Lehmann's bounds on four ¹Σ⁺ levels of BeH₂⁴⁺ (line with spacings R and 5R/4, R = 1.25 bohr)

Two electrons move in the continuum around fixed nuclei: H(1), H(2) and Be lie on a line in that order, with spacings R and 5R/4, where R = 1.25. In atomic units Ĥ = h₁ + h₂ + 1/r₁₂, with h = −∇²/2 − 1/r_H(1) − 1/r_H(2) − 4/r_Be. Energies omit the nuclear repulsion, 1/1.25 + 4/1.5625 + 4/2.8125 ≈ 4.782. The point group is C∞v, of whose rotations about the z axis only multiples of 45° are used to sort the states. In the sector ¹Σ⁺ (totally symmetric), the levels are E₀ ≤ E₁ ≤ …, with each multiplet counted once. Enclose the lowest few together.

Energy bounds are rounded outwards (lower ones and ρ down, upper ones up), and certified gaps are rounded up. Heights above E₀ and their percentages come from the printed bounds.

The states of h below −1.16 are counted by the eigenvalues above 1 of its Birman–Schwinger kernel. Expanding that in 1518 Sturmians, with a bound on the rest, shows that eigenvalue number 19 is at most 0.967, so there are only 18: 8×σ + 4×π + δ. Gaussian orbitals |i⟩ approximate those, and 7×σ + 3×π + δ more allow for correlation. Bounds on their residuals prove h ≥ Σ eᵢ|i⟩⟨i| − 1.16(1 − P), where P projects on all 33. These are the main ones used below, with their radius about the centre of charge, their mean inverse distance from each kind of centre (which shows where they sit) and their e:

orbital | √⟨r²⟩ | ⟨1/r_H(1)⟩ | ⟨1/r_H(2)⟩ | ⟨1/r_Be⟩ | e
1σ | 0.840 | 0.36 | 0.64 | 4.00 | −9.002
2σ | 1.16 | 0.65 | 1.37 | 0.87 | −3.651
3σ | 1.87 | 0.29 | 0.44 | 1.04 | −2.710
4σ | 1.9 | 1.08 | 0.83 | 0.67 | −2.495
5σ | 2.5 | 0.47 | 0.72 | 0.50 | −1.776
6σ | 2.7 | 0.68 | 0.57 | 0.54 | −1.424
7σ | 3.5 | 0.21 | 0.29 | 0.49 | −1.365

Without repulsion a configuration has its bare energy, the sum of its e. A state with an electron outside P is only known to lie above −9.002 − 1.16 = −10.162, a ceiling on every bound from these orbitals. Bazley's projection restores part of the repulsion: by Cauchy–Schwarz, 1/r₁₂ is at least the operator that is (Q r₁₂ Q)⁻¹ on a set Q of configurations and 0 elsewhere, so that replacement lowers every level.

Alone in Q, a configuration is lifted by 1/⟨r₁₂⟩, which is less than its true ⟨1/r₁₂⟩, while the others stay at their bare energies. The lowest few are:

sector | configuration | bare | ⟨r₁₂⟩ | bare + 1/⟨r₁₂⟩ | ⟨1/r₁₂⟩
¹Σ⁺ | (1σ)² | −9.002 − 9.002 = −18.004 | 0.5474 | −16.18 | 2.50
¹Σ⁺ | 1σ 2σ | −9.002 − 3.651 = −12.653 | 1.518 | −11.99 | 0.870
¹Σ⁺ | 1σ 3σ | −9.002 − 2.710 = −11.712 | 1.383 | −10.99 | 1.01
¹Σ⁺ | 1σ 4σ | −9.002 − 2.495 = −11.497 | 2.234 | −11.05 | 0.665
¹Σ⁺ | 1σ 5σ | −9.002 − 1.776 = −10.778 | 2.479 | −10.37 | 0.503
¹Σ⁺ | 1σ 6σ | −9.002 − 1.424 = −10.426 | 2.871 | −10.08 | 0.533
¹Σ⁺ | 1σ 7σ | −9.002 − 1.365 = −10.367 | 2.928 | −10.03 | 0.484

That projection supplies a ρ ≤ Eₙ. Take the lowest n Ritz functions ψ of K correlated Gaussians, with upper bounds λ and residuals r = (Ĥ − λ)ψ. If their matrix of (Ĥ − x)(Ĥ − ρ) has k negative eigenvalues, then at least k levels lie between x and ρ, so Eₙ₋ₖ > x. That is Lehmann's bound. Even with half its kinetic energy, h is certified to stay above −18.5. So with T the electrons' kinetic energy and any s > 0, Ĥ + c ≥ (T + s)/2 for c = 37 + s/2. Dividing the product by Ĥ + c gives a weighted bound, in which (ρ + c)μ takes the place of ‖r‖² when x is near λ, for a certified μ ≥ 2⟨r|(T + s)⁻¹|r⟩. For comparison, "one by one" estimates the gap from applying that to single functions from the top down, each taking as its ρ the better of the result for the level above and Bazley's bound on it.

¹Σ⁺ has 15·16/2 (σ⊗σ) + 7·8/2 (π⊗π) + 2·3/2 (δ⊗δ) = 151 configurations. With Q made from the lowest orbitals:

orbitals | size of Q | E₀ ≥ | E₁ ≥ | E₂ ≥ | E₃ ≥ | E₄ ≥
1 | 1 | −16.178 | −12.653 | −11.712 | −11.497 | −10.778
2 | 3 | −16.161 | −11.983 | −11.712 | −11.497 | −10.778
4 | 4 | −16.157 | −11.981 | −11.712 | −11.497 | −10.778
5 | 7 | −16.126 | −11.979 | −11.497 | −10.959 | −10.778
8 | 13 | −16.113 | −11.952 | −10.986 | −10.952 | −10.778
13 | 22 | −16.110 | −11.949 | −10.985 | −10.947 | −10.426
18 | 47 | −16.094 | −11.940 | −10.956 | −10.919 | −10.342
26 | 79 | −16.062 | −11.922 | −10.942 | −10.897 | −10.324
33 | 151 | −15.816 | −11.898 | −10.890 | −10.843 | −10.313

Take n = 4, ρ = −10.313, s = 10 and c = 42. In brackets is each Ritz value's gap to its weighted lower bound, with both rounded outwards:

K | λ₀ | λ₁ | λ₂ | λ₃ | seconds
8 | −15.352 (19.721) | −11.536 (21.866) | −10.534 (11.069) | −10.469 (8.256) | 0.2
16 | −15.606 (5.050) | −11.780 (6.956) | −10.750 (5.450) | −10.704 (4.248) | 0.3
32 | −15.645 (0.166) | −11.863 (2.608) | −10.835 (1.704) | −10.800 (1.408) | 0.7
64 | −15.654 (0.017) | −11.875 (0.109) | −10.864 (0.346) | −10.817 (0.247) | 1.9
128 | −15.6554 (0.0018) | −11.8781 (0.0098) | −10.867 (0.037) | −10.819 (0.025) | 7.1
256 | −15.65555 (0.00024) | −11.8783 (0.0019) | −10.8674 (0.0062) | −10.8191 (0.0045) | 27

At K = 256, the certified gaps compare with the estimates from the matrix's diagonal alone:

level | ‖r‖²/(ρ − λ) | unweighted gap | μ(ρ + c)/(ρ − λ) | weighted gap | one by one
E₀ | 2.66/5.34255 ≈ 0.50 | 1.1 | 3.90×10⁻⁵·31.687/5.34255 ≈ 0.00023 | 0.00024 | 0.00031
E₁ | 2.50/1.5653 ≈ 1.6 | 4.3 | 9.09×10⁻⁵·31.687/1.5653 ≈ 0.0018 | 0.0019 | 0.0029
E₂ | 2.58/0.5544 ≈ 4.7 | 4.7 | 0.000107·31.687/0.5544 ≈ 0.0061 | 0.0062 | 0.076
E₃ | 2.90/0.5061 ≈ 5.7 | 2.7 | 6.99×10⁻⁵·31.687/0.5061 ≈ 0.0044 | 0.0045 | 0.0044

Unweighted, λ − ‖r‖²/(ρ − λ) is lower for the top function (about −16.52) than for the first (−16.16), and counting down from ρ gives the lowest bound to E₀.

level | leading configurations (uncertified) | best enclosure | height above E₀
E₀ | (1σ)² 98% | [−15.65579, −15.65555] | —
E₁ | 1σ 2σ 92%, 1σ 4σ 6% | [−11.8802, −11.8783] | [3.77535, 3.77749] (±0.028%)
E₂ | 1σ 4σ 86%, 1σ 6σ 6% | [−10.8736, −10.8674] | [4.78195, 4.78839] (±0.067%)
E₃ | 1σ 3σ 90%, 1σ 7σ 5% | [−10.8236, −10.8191] | [4.83195, 4.83669] (±0.049%)